Which occupied and virtual blocks of T1 and T2 matter: 7 electrons in 7 orbitals of CH₂=CH···H···CH₂CH₃ with H1 1.48 Å from C2 and 1.21 Å from C7

The reacting complex CH₂=CH···H···CH₂CH₃, with H1 1.48 Å from C2 and 1.21 Å from C7, in a straight line. Bond lengths in Å: C2–C3 1.32; C7–H10 1.09. We keep 7 electrons in 7 localized ROHF/6-31G* orbitals of the doublet, and freeze the other 26. Filled in the mean field: 1 = σ(C7–H10), 2 = σ(C2–H1–C7), 3 = π(C2–C3). Half filled: 4 = sp(C2) − sp(C7). Empty: 5 = π*(C2–C3), 6 = σ*(C7–H10), 7 = σ*(H1–C7).

H = Σ h_pq E_pq + ½ Σ (pq|rs)(E_pq E_rs − δ_qr E_ps), where E_pq = a_p†a_q + b_p†b_q, and a and b annihilate up and down electrons. Our bounds are for this finite model, defined by these rounded integrals, with h_pq = h_qp, (pq|rs) = (qp|rs) = (rs|pq) and all others zero. Repulsion integrals under 10 were replaced by their mean field. All energies are in millihartree.
h11 = −2622, h22 = −2819, h33 = −1995, h44 = −2293, h55 = −1738, h66 = −1746, h77 = −1939, h12 = −124, h13 = 5, h14 = 61, h16 = −181, h17 = 67, h24 = 34, h26 = −47, h27 = −40, h35 = −224, h46 = 33, h47 = −64, h56 = 9, h67 = 1
(11|11) = 691, (11|22) = 365, (11|33) = 156, (11|44) = 258, (11|55) = 157, (11|66) = 635, (11|77) = 381, (22|22) = 601, (22|33) = 248, (22|44) = 411, (22|55) = 258, (22|66) = 372, (22|77) = 593, (33|33) = 457, (33|44) = 358, (33|55) = 466, (33|66) = 154, (33|77) = 260, (44|44) = 489, (44|55) = 385, (44|66) = 259, (44|77) = 424, (55|55) = 502, (55|66) = 156, (55|77) = 274, (66|66) = 634, (66|77) = 389, (77|77) = 626
(12|12) = 14, (14|14) = 10, (16|16) = 155, (17|17) = 16, (24|24) = 96, (26|26) = 15, (27|27) = 133, (34|34) = 15, (35|35) = 135, (45|45) = 23, (47|47) = 80, (67|67) = 17
(11|12) = 19, (11|14) = 15, (11|17) = −17, (11|24) = −89, (11|26) = 24, (11|27) = −58, (11|35) = 17, (11|46) = −15, (11|47) = 86, (22|12) = 20, (22|14) = −19, (22|16) = 76, (22|17) = −25, (22|24) = −62, (22|27) = 72, (22|35) = 53, (22|47) = 42, (33|14) = −14, (33|24) = 71, (33|27) = 11, (33|47) = −75, (44|14) = −20, (44|16) = 40, (44|24) = 65, (44|27) = 10, (44|35) = 92, (44|47) = −67, (55|14) = −16, (55|16) = 10, (55|24) = 80, (55|27) = 10, (55|47) = −86, (66|12) = 13, (66|14) = 16, (66|17) = −12, (66|24) = −94, (66|26) = 16, (66|27) = −63, (66|35) = 17, (66|46) = −11, (66|47) = 90, (77|12) = 15, (77|14) = −16, (77|16) = 87, (77|17) = −21, (77|24) = −49, (77|27) = 78, (77|35) = 61, (77|47) = 36
(12|17) = −13, (12|24) = −11, (12|26) = 12, (12|67) = −11, (14|17) = 10, (16|24) = −32, (16|27) = −27, (16|46) = 11, (16|47) = 32, (17|26) = −11, (17|67) = 14, (24|27) = 31, (24|35) = 28, (24|47) = −76, (26|46) = −10, (26|67) = −14, (27|47) = −29, (34|45) = 17, (35|47) = −31, (45|57) = −10, (46|67) = 11

We want the energy E of the lowest doublet to within 1.5, using only some blocks of the three-index conditions. A block takes each factor from one class of the mean field's orbitals: occupied (o), {1,2,3}; singly occupied (s), {4}; virtual (v), {5,6,7}. The variational 2-RDM (two-electron reduced density matrix) lower bound, or bootstrap, is a semidefinite program. Its unknowns are the one- and two-body moments (expectation values), and it minimizes ⟨H⟩ under conditions that the true state meets. The moments that it finds, the minimizer, need not be those of any state. They can be taken real, and averaged over spin rotations. For an open shell, averaging over rotations makes the program smaller but the bound weaker. We start with the sum rules ⟨N⟩ = 7, ⟨E_pq N⟩ = 7⟨E_pq⟩ and ⟨S²⟩ = ¾, and with ⟨O†O⟩ ≥ 0 for every O that removes two electrons (the P condition), adds two (Q) or moves one (G). At each step we try further conditions, shortlist them, and from that list keep the cheapest that meets the target, or else the cheapest that gains at least half as much as the best. A new block can be a matrix of its own, or share one with other blocks, which adds the entries between them. If it joins the last matrix that we kept, we count only the rise in cost.

For orbital 1, say, α1 = a1†a1, β1 = b1†b1, α1′ = 1 − α1, n1 = E11, m1 = 2 − n1, S1 is its spin, and s1 and d1 project on single and double occupation. A configuration lists the number of electrons in each orbital. The upper bound comes from a truncated configuration-interaction (CI) trial state, here multireference CISD (up to two electrons moved from 2221000 or 2201200), at −10502.43. Its main configurations, with their weights rounded down, are 2221000 92.9%, 2201200 3.6%, 2121001 0.85%, 2211100 0.76%, 0221020 0.69%, 2021002 0.49%. We build several such states with the help of full CI, which is affordable here, and pick one with a small error. Full CI also guides the search, by showing how much is left to gain. Numbers are computed in floating point unless they are called proved. Proved bounds are rounded outwards. Unproved energies and gains can be off by 1 in their last digit, as we round them so that they add up. Working uses the printed numbers, an expectation value given without working uses the unrounded moments, and a 0 may be a small number rounded.

Step 1. P, Q and G give −10512.44, which leaves a gap of 10.01. We show a few of the moments, rounded, in units of 10⁻⁴. We mostly pick ones that differ a lot from the trial state's, or that a test below depends on.
moment | meaning | trial state | minimizer
d7 | σ*(H1–C7) doubly occupied | 54 | 118
m2n7 | holes in σ(C2–H1–C7) times electrons in σ*(H1–C7) | 314 | 467
S2·S4 | spin correlation of σ(C2–H1–C7) and orbital 4 | −43 | −96
S3·S4 | spin correlation of π(C2–C3) and orbital 4 | −39 | 92
S4·S5 | spin correlation of orbital 4 and π*(C2–C3) | −36 | 71
S4·S7 | spin correlation of orbital 4 and σ*(H1–C7) | −47 | −100
E72 | an electron from σ(C2–H1–C7) to σ*(H1–C7) | 34 | 38
Against the trial state, the minimizer changes the terms of H that move no electrons by +13.5. Among the others, it saves most on moving an electron from σ(C2–H1–C7) to σ*(H1–C7) (−4.0), then a pair from π(C2–C3) to π*(C2–C3) (−3.8), then a pair from σ(C2–H1–C7) to σ*(H1–C7) (−3.8).

To find the numbered tests, we scan thousands of simple three-index inequalities at the minimizer, and pick a few that it breaks, favouring short ones with a large estimated gain.

Erdahl's T1 condition is ⟨O†O + OO†⟩ ≥ 0 for any sum O of products of three annihilators. The three-body terms cancel.
(1) This tests a diagonal element of T1 on σ(C2–H1–C7), orbital 4 and σ*(H1–C7), with u = a2a4a7, writing (u,v) for ⟨u†v + vu†⟩.
(u,u) = ⟨α2α4α7 + α2′α4′α7′⟩ = ⟨α2′ − α2′α4 − α2′α7 + α4α7⟩ = 132 − 110 − 115 + 21 = −72, which is impossible. The trial state gives 1.4.

T2 is like T1, but for products of a creator followed by two annihilators.
(2) This tests a diagonal element of T2 on orbital 4 and σ*(H1–C7), with u = b7†a4a7.
(u,u) = ⟨α4α7β7′ + α4′α7′β7⟩ = ⟨β7 + α4α7 − α4β7 − α7β7⟩ = 125 + 21 − 88 − 118 = −60, which is impossible. The trial state gives 23.6.

A condition's cost is its number of Lagrange multipliers: one for an equation or inequality, and r(r + 1)/2 for each spin block with r rows, which makes 3724 for P, Q and G. Its least eigenvalue is that of its matrix at the current minimizer, in the moments' units, with a row for each distinct product of operators. Its gain is the rise in the bound when we add it and solve again.
condition | cost | least eigenvalue | gain
T1 on ooo | 37 | 9332 | 0.00
T1 on oos | 51 | 4612 | 0.00
T1 on oov | 423 | −17 | 0.15
T1 on oss | 6 | 70 | 0.00
T1 on osv | 216 | −107 | 2.30
T1 on ovv | 423 | −5.6 | 0.02
T1 on ssv | 6 | 18 | 0.00
T1 on svv | 51 | 4599 | 0.00
T1 on vvv | 37 | 9372 | 0.00
T2 on o†oo | 423 | 6.3 | 0.00
T2 on o†os | 216 | −100 | 0.64
T2 on o†ov | 1863 | −11 | 0.12
T2 on o†ss | 6 | 30 | 0.00
T2 on o†sv | 216 | 4574 | 0.00
T2 on o†vv | 423 | 9341 | 0.00
T2 on s†oo | 51 | 4591 | 0.00
T2 on s†os | 27 | 4808 | 0.00
T2 on s†ov | 216 | −91 | 0.46
T2 on s†ss | 1 | 5027 | 0.00
T2 on s†sv | 27 | 4836 | 0.00
T2 on s†vv | 51 | 4674 | 0.00
T2 on v†oo | 423 | 9331 | 0.00
T2 on v†os | 216 | 4633 | 0.00
T2 on v†ov | 1863 | −19 | 0.34
T2 on v†ss | 6 | 99 | 0.00
T2 on v†sv | 216 | −79 | 0.77
T2 on v†vv | 423 | −0.07 | 0.00
We keep T1 on osv, and the gap falls to 7.71.

Step 2.
moment | meaning | trial state | minimizer
m3n5 | holes in π(C2–C3) times electrons in π*(C2–C3) | 1595 | 1804
S3·S4 | spin correlation of π(C2–C3) and orbital 4 | −39 | 5
S4·S5 | spin correlation of orbital 4 and π*(C2–C3) | −36 | 5
E72² | a pair from σ(C2–H1–C7) to σ*(H1–C7) | −1406 | −1765
E43E54 | electrons from π(C2–C3) to orbital 4 and from orbital 4 to π*(C2–C3) | −1235 | −1812

(3) This tests the amplitude for moving an electron from π(C2–C3) to π*(C2–C3) with the T2 operators u = a4†a3a5, v = b4†a3b3 and w = b4†a5b5.
(u,u) = ⟨α3α4′α5 + α3′α4α5′⟩ = ⟨α5 + α3′α4 − α3′α5 − α4α5⟩ = 460 + 225 − 449 − 227 = 9
(v,v) = ⟨α3β3β4′ + α3′β3′β4⟩ = ⟨1 − α3′ − β3′ − β4 + α3′β3′ + α3′β4 + β3′β4⟩ = 10000 − 457 − 457 − 5009 + 442 + 228 + 225 = 4972
(w,w) = ⟨β4′α5β5 + β4α5′β5′⟩ = ⟨β4 − β4α5 − β4β5 + α5β5⟩ = 5009 − 224 − 227 + 449 = 5007
(u,v) = ⟨a5†b4†b3a4⟩ = −605
(u,w) = ⟨−a4†b5†b4a3⟩ = 605
(v,w) = ⟨a5†b5†b3a3⟩ = −1966
For O = 14u + v − w, (O,O) = 196(9) + 4972 + 5007 + 28(−605) − 28(605) − 2(−1966) = −18205, which is impossible. The trial state gives 623.

(4) This tests the amplitude for moving an electron from π(C2–C3) to π*(C2–C3) with the T1 operators u = a3b4a5, v = a3b3a4 and w = a4a5b5.
(u,u) = ⟨α3β4α5 + α3′β4′α5′⟩ = ⟨α3′ − α3′β4 − α3′α5 + β4α5⟩ = 457 − 228 − 449 + 224 = 4
(v,v) = ⟨α3β3α4 + α3′β3′α4′⟩ = ⟨α4 + α3′β3′ − α3′α4 − β3′α4⟩ = 5009 + 442 − 225 − 228 = 4998
(w,w) = ⟨α4α5β5 + α4′α5′β5′⟩ = ⟨1 − α4 − α5 − β5 + α4α5 + α4β5 + α5β5⟩ = 10000 − 5009 − 460 − 460 + 227 + 224 + 449 = 4971
(u,v) = ⟨a5†b4†b3a4⟩ = −605
(u,w) = ⟨−a4†b5†b4a3⟩ = 605
(v,w) = ⟨a5†b5†b3a3⟩ = −1966
For O = 15u + v − w, (O,O) = 225(4) + 4998 + 4971 + 30(−605) − 30(605) − 2(−1966) = −21499, which is impossible. The trial state gives 449.

From here on we list a block on its own only if its least eigenvalue is negative, and among the six lowest for single blocks. We try only a few shared matrices: up to five that add a block to the last matrix that we kept and, from step 3, up to two that pair new blocks of the other type, T1 or T2. Where there are more to choose from, we compare their least eigenvalues, and favour low ones. We solve with 31 conditions, and list 11.
condition | cost | least eigenvalue | gain
T1 on oov | 423 | −12 | 0.27
T1 on ovv | 423 | −7.9 | 0.10
T1 on ssv | 6 | −16 | 0.01
T2 on o†ov | 1863 | −8.3 | 0.09
T2 on o†ss | 6 | −18 | 0.01
T2 on v†ov | 1863 | −12 | 0.23
T1 on osv and oos in one matrix | 240 | −108 | 1.14
T1 on osv and oov in one matrix | 990 | −25 | 0.92
T1 on osv and ovv in one matrix | 990 | −32 | 0.61
T1 on osv and ssv in one matrix | 60 | −27 | 0.10
T1 on osv and svv in one matrix | 240 | −108 | 1.15
The last addition has raised the gain of T1 on oov from 0.15 to 0.27. We keep T1 on osv and svv in one matrix, and the gap falls to 6.56.

Step 3. The unit is now 10⁻⁵.
moment | meaning | trial state | minimizer
d6 | σ*(C7–H10) doubly occupied | 744 | 875
m3n5 | holes in π(C2–C3) times electrons in π*(C2–C3) | 15949 | 17095
m3n7 | holes in π(C2–C3) times electrons in σ*(H1–C7) | 229 | 1551
n5n7 | electrons in π*(C2–C3) times electrons in σ*(H1–C7) | 229 | 1569
E72² | a pair from σ(C2–H1–C7) to σ*(H1–C7) | −14056 | −17528

(5) This tests the amplitude for moving an electron from orbital 4 to σ*(H1–C7) with the T1 operators u = a3a4a5 and v = a3a5a7.
(u,u) = ⟨α3α4α5 + α3′α4′α5′⟩ = ⟨α3′ − α3′α4 − α3′α5 + α4α5⟩ = 4592 − 2504 − 4213 + 2125 = 0
(v,v) = ⟨α3α5α7 + α3′α5′α7′⟩ = ⟨α3′ − α3′α5 − α3′α7 + α5α7⟩ = 4592 − 4213 − 330 + 392 = 441
(u,v) = ⟨a7†a4α3′ − a7†a4α5⟩ = −35 − (−390) = 355
For O = 2u − v, (O,O) = 4(0) + 441 − 4(355) = −979, which is impossible. The trial state gives 238.

(6) This tests the amplitude for moving two electrons from σ(C2–H1–C7) and σ*(C7–H10) to σ(C7–H10) and σ*(H1–C7) with the T2 operators u = b6†a1a6 and v = b7†a2a6.
(u,u) = ⟨α1α6β6′ + α1′α6′β6⟩ = ⟨α6 − α1′α6 + α1′β6 − α6β6⟩ = 946 − 938 + 863 − 875 = −4, which is already impossible
(v,v) = ⟨α2α6β7′ + α2′α6′β7⟩ = ⟨α6 − α2′α6 + α2′β7 − α6β7⟩ = 946 − 191 + 1130 − 214 = 1671
(u,v) = ⟨−a1†b7†b6a2⟩ = −280
For O = 7u + v, (O,O) = 49(−4) + 1671 + 14(−280) = −2445, which is impossible. The trial state gives 457.

We solve with 32 conditions, and list 13.
condition | cost | least eigenvalue | gain
T1 on oov | 423 | −181 | 0.28
T1 on ovv | 423 | −101 | 0.15
T2 on o†oo | 423 | −53 | 0.00
T2 on o†ov | 1863 | −145 | 0.11
T2 on o†ss | 6 | −65 | 0.00
T2 on v†ov | 1863 | −198 | 0.21
T1 on osv, svv and oos in one matrix | 330 | −505 | 0.95
T1 on osv, svv and oov in one matrix | 1260 | −401 | 0.79
T1 on osv, svv and oss in one matrix | 87 | −204 | 0.03
T1 on osv, svv and ovv in one matrix | 1260 | −648 | 0.65
T1 on osv, svv and ssv in one matrix | 87 | −450 | 0.17
T2 on o†ov and s†ov in one matrix | 3294 | −429 | 0.35
T2 on s†ov and v†ov in one matrix | 3294 | −302 | 0.65
We keep T1 on osv, svv and oos in one matrix, and the gap falls to 5.61.

Step 4. The unit is now 10⁻⁴.
moment | meaning | trial state | minimizer
m1n5 | holes in σ(C7–H10) times electrons in π*(C2–C3) | 13 | 175
m3n7 | holes in π(C2–C3) times electrons in σ*(H1–C7) | 23 | 168
n5n6 | electrons in π*(C2–C3) times electrons in σ*(C7–H10) | 13 | 167
E72² | a pair from σ(C2–H1–C7) to σ*(H1–C7) | −1406 | −1672
E54E75 | electrons from orbital 4 to π*(C2–C3) and from π*(C2–C3) to σ*(H1–C7) | −24 | 189
Against the trial state, the minimizer changes the terms of H that move no electrons by +7.1. Among the others, it saves most on moving a pair from σ(C2–H1–C7) to σ*(H1–C7) (−3.5), then two electrons from π(C2–C3) and orbital 4 to π*(C2–C3) and σ*(H1–C7) (−2.2), then a pair from σ(C7–H10) to σ*(C7–H10) (−1.6).

(7) This tests the amplitude for moving an electron from π(C2–C3) to π*(C2–C3) with the T1 operators u = a3b4a5, v = a3b5a7 and w = a3b3a4.
(u,u) = ⟨α3β4α5 + α3′β4′α5′⟩ = ⟨α3′ − α3′β4 − α3′α5 + β4α5⟩ = 445 − 202 − 415 + 240 = 68
(v,v) = ⟨α3β5α7 + α3′β5′α7′⟩ = ⟨α3′ − α3′β5 − α3′α7 + β5α7⟩ = 445 − 416 − 41 + 37 = 25
(w,w) = ⟨α3β3α4 + α3′β3′α4′⟩ = ⟨α4 + α3′β3′ − α3′α4 − β3′α4⟩ = 5002 + 384 − 238 − 202 = 4946
(u,v) = ⟨a7†b5†b4a5⟩ = 48
(u,w) = ⟨a5†b4†b3a4⟩ = −485
(v,w) = ⟨a7†b5†b3a4⟩ = 131
For O = 7u − 7v + w, (O,O) = 49(68) + 49(25) + 4946 − 98(48) + 14(−485) − 14(131) = −3825, which is impossible. The trial state gives 2081.

We solve with 31 conditions, and list 13.
condition | cost | least eigenvalue | gain
T1 on oov | 423 | −30 | 0.27
T1 on ovv | 423 | −12 | 0.15
T2 on o†oo | 423 | −5.1 | 0.00
T2 on o†ov | 1863 | −18 | 0.08
T2 on o†ss | 6 | −5.8 | 0.00
T2 on v†ov | 1863 | −27 | 0.22
T1 on osv, svv, oos and ooo in one matrix | 340 | −3.0 | 0.04
T1 on osv, svv, oos and oov in one matrix | 1530 | −60 | 0.74
T1 on osv, svv, oos and oss in one matrix | 114 | −40 | 0.07
T1 on osv, svv, oos and ovv in one matrix | 1530 | −77 | 0.81
T1 on osv, svv, oos and ssv in one matrix | 114 | −59 | 0.18
T2 on s†ov and v†ov in one matrix | 3294 | −37 | 0.65
T2 on o†oo and v†ov in one matrix | 3987 | −35 | 0.57
We keep T1 on osv, svv, oos and ovv in one matrix, and the gap falls to 4.80.

Step 5. The unit is now 10⁻⁵.
moment | meaning | trial state | minimizer
d6 | σ*(C7–H10) doubly occupied | 744 | 864
m3n6 | holes in π(C2–C3) times electrons in σ*(C7–H10) | 127 | 1054
n5n6 | electrons in π*(C2–C3) times electrons in σ*(C7–H10) | 126 | 1128
E72² | a pair from σ(C2–H1–C7) to σ*(H1–C7) | −14056 | −16486
E12E76 | electrons from σ(C2–H1–C7) to σ(C7–H10) and from σ*(C7–H10) to σ*(H1–C7) | 723 | 1352

(8) This tests the amplitude for moving two electrons from σ(C2–H1–C7) and σ*(C7–H10) to σ(C7–H10) and σ*(H1–C7) with the T2 operators u = b6†a1a6, v = b7†a2a6 and w = b2†a1a4.
(u,u) = ⟨α1α6β6′ + α1′α6′β6⟩ = ⟨α6 − α1′α6 + α1′β6 − α6β6⟩ = 936 − 924 + 838 − 864 = −14, which is already impossible
(v,v) = ⟨α2α6β7′ + α2′α6′β7⟩ = ⟨α6 − α2′α6 + α2′β7 − α6β7⟩ = 936 − 157 + 1046 − 239 = 1586
(w,w) = ⟨α1β2′α4 + α1′β2α4′⟩ = ⟨α1′ − α1′β2′ − α1′α4 + β2′α4⟩ = 965 − 152 − 421 + 522 = 914
(u,v) = ⟨−a1†b7†b6a2⟩ = −299
(u,w) = ⟨−a4†b6†b2a6⟩ = −95
(v,w) = 0
For O = 13u + 2v + w, (O,O) = 169(−14) + 4(1586) + 914 + 52(−299) + 26(−95) + 4(0) = −13126, which is impossible. The trial state gives 2636.

We solve with 30 conditions, and list 12.
condition | cost | least eigenvalue | gain
T1 on oov | 423 | −117 | 0.29
T1 on ssv | 6 | −250 | 0.06
T2 on o†ov | 1863 | −26 | 0.02
T2 on o†ss | 6 | −222 | 0.04
T2 on v†ov | 1863 | −86 | 0.29
T1 on osv, svv, oos, ovv and ooo in one matrix | 565 | −54 | 0.04
T1 on osv, svv, oos, ovv and oov in one matrix | 2340 | −288 | 1.27
T1 on osv, svv, oos, ovv and oss in one matrix | 195 | −121 | 0.03
T1 on osv, svv, oos, ovv and ssv in one matrix | 195 | −760 | 0.53
T1 on osv, svv, oos, ovv and vvv in one matrix | 565 | −22 | 0.02
T2 on o†os and o†ss in one matrix | 276 | −528 | 0.15
T2 on o†ss and v†sv in one matrix | 276 | −352 | 0.14
We keep T1 on osv, svv, oos, ovv and oov in one matrix, and the gap falls to 3.53.

Step 6. The unit is now 10⁻⁴.
moment | meaning | trial state | minimizer
s4 | orbital 4 singly occupied | 9961 | 9979
m1n5 | holes in σ(C7–H10) times electrons in π*(C2–C3) | 13 | 56
m2n5 | holes in σ(C2–H1–C7) times electrons in π*(C2–C3) | 26 | 87
E72² | a pair from σ(C2–H1–C7) to σ*(H1–C7) | −1406 | −1591
E42n4 | an electron from σ(C2–H1–C7) to orbital 4, times electrons in orbital 4 | 243 | 273

(9) This tests the amplitude for moving an electron from σ(C2–H1–C7) to σ*(H1–C7) with the T1 operators u = a4b4a7, v = a2b4a7 and w = a4a7b7.
(u,u) = ⟨α4β4α7 + α4′β4′α7′⟩ = ⟨1 − α4 − β4 − α7 + α4β4 + α4α7 + β4α7⟩ = −3, which is already impossible
(v,v) = ⟨α2β4α7 + α2′β4′α7′⟩ = ⟨α2′ − α2′β4 − α2′α7 + β4α7⟩ = 61
(w,w) = ⟨α4α7β7 + α4′α7′β7′⟩ = ⟨1 − α4 − α7 − β7 + α4α7 + α4β7 + α7β7⟩ = 4939
(u,v) = ⟨−a4†a2 + a4†a2β4 + a4†a2α7⟩ = 7
(u,w) = ⟨b7†b4 − b7†b4α4 − b7†b4α7⟩ = 65
(v,w) = ⟨−a4†b7†b4a2⟩ = −414
For O = 18u − 7v − w, (O,O) = 324(−3) + 49(61) + 4939 − 252(7) − 36(65) + 14(−414) = −2944, which is impossible. The trial state gives 2336.

We solve with 28 conditions, and list 9.
condition | cost | least eigenvalue | gain
T1 on ssv | 6 | −3.0 | 0.00
T2 on s†ov | 216 | −1.9 | 0.01
T2 on v†ov | 1863 | −0.64 | 0.00
T1 on osv, svv, oos, ovv, oov and ooo in one matrix | 790 | −1.7 | 0.06
T1 on osv, svv, oos, ovv, oov and oss in one matrix | 276 | −18 | 0.33
T1 on osv, svv, oos, ovv, oov and ssv in one matrix | 276 | −14 | 0.39
T1 on osv, svv, oos, ovv, oov and vvv in one matrix | 790 | −3.2 | 0.08
T2 on o†ss and v†os in one matrix | 276 | −7.8 | 0.02
T2 on o†ss and v†sv in one matrix | 276 | −6.1 | 0.01
The last addition has cut the gain of T2 on v†ov from 0.29 to 0.00. We keep T1 on osv, svv, oos, ovv, oov and ssv in one matrix, and the gap falls to 3.14.

Step 7.
moment | meaning | trial state | minimizer
m1m2 | holes in σ(C7–H10) times holes in σ(C2–H1–C7) | 11 | 51
m2n6 | holes in σ(C2–H1–C7) times electrons in σ*(C7–H10) | 13 | 49
S3·S4 | spin correlation of π(C2–C3) and orbital 4 | −39 | −52
E72² | a pair from σ(C2–H1–C7) to σ*(H1–C7) | −1406 | −1550
E53E74 | electrons from π(C2–C3) to π*(C2–C3) and from orbital 4 to σ*(H1–C7) | 315 | 524
Against the trial state, the minimizer changes the terms of H that move no electrons by +5.1. Among the others, it saves most on moving a pair from σ(C2–H1–C7) to σ*(H1–C7) (−1.9), then two electrons from π(C2–C3) and orbital 4 to π*(C2–C3) and σ*(H1–C7) (−1.3), then a pair from σ(C7–H10) to σ*(C7–H10) (−1.1).

We solve with 26 conditions, and list 7.
condition | cost | least eigenvalue | gain
T2 on o†ov | 1863 | −2.1 | 0.00
T2 on v†ov | 1863 | −0.06 | 0.00
T1 on osv, svv, oos, ovv, oov, ssv and ooo in one matrix | 814 | −2.1 | 0.06
T1 on osv, svv, oos, ovv, oov, ssv and oss in one matrix | 285 | −11 | 0.22
T1 on osv, svv, oos, ovv, oov, ssv and vvv in one matrix | 814 | −2.0 | 0.07
T2 on o†ov and o†sv in one matrix | 3294 | −2.4 | 0.00
T2 on o†ov and v†vv in one matrix | 3987 | −2.2 | 0.01
We keep T1 on osv, svv, oos, ovv, oov, ssv and oss in one matrix, and the gap falls to 2.92.

We stop here, at our limit of seven steps.

T2′ extends T2 by letting each of its two squares add its own single annihilators, on any of the same orbitals, to O.
These seven additions cost 5217, and fall short of the target. For comparison, P, Q and G would leave 2.81 with all of T1 at a cost of 6958, or 0.98 with all of T2′ at a cost of 74781.

For the member of the multiplet with Sz = S, which S₊ annihilates, instead of the average over rotations, P, Q and G alone would cost 10675 and leave an energy gap of 4.31.

For the conditions that we kept, the Lagrange multipliers write H as a constant plus terms with nonnegative expectation values (a sum-of-squares certificate, too long to print). Rounding them and the trial state, checking in exact arithmetic and rounding the result outwards proves −10505.35 ≤ E ≤ −10502.42.
Evaluating the certificate in the trial state shows where the remaining gap is, rounded so as to add up: 0.23 in P, 0.08 in Q, 1.53 in G and 1.08 in T1 on osv, svv, oos, ovv, oov, ssv and oss in one matrix. Full CI gives −10503.19, so 0.76 of the gap is the trial state's own error.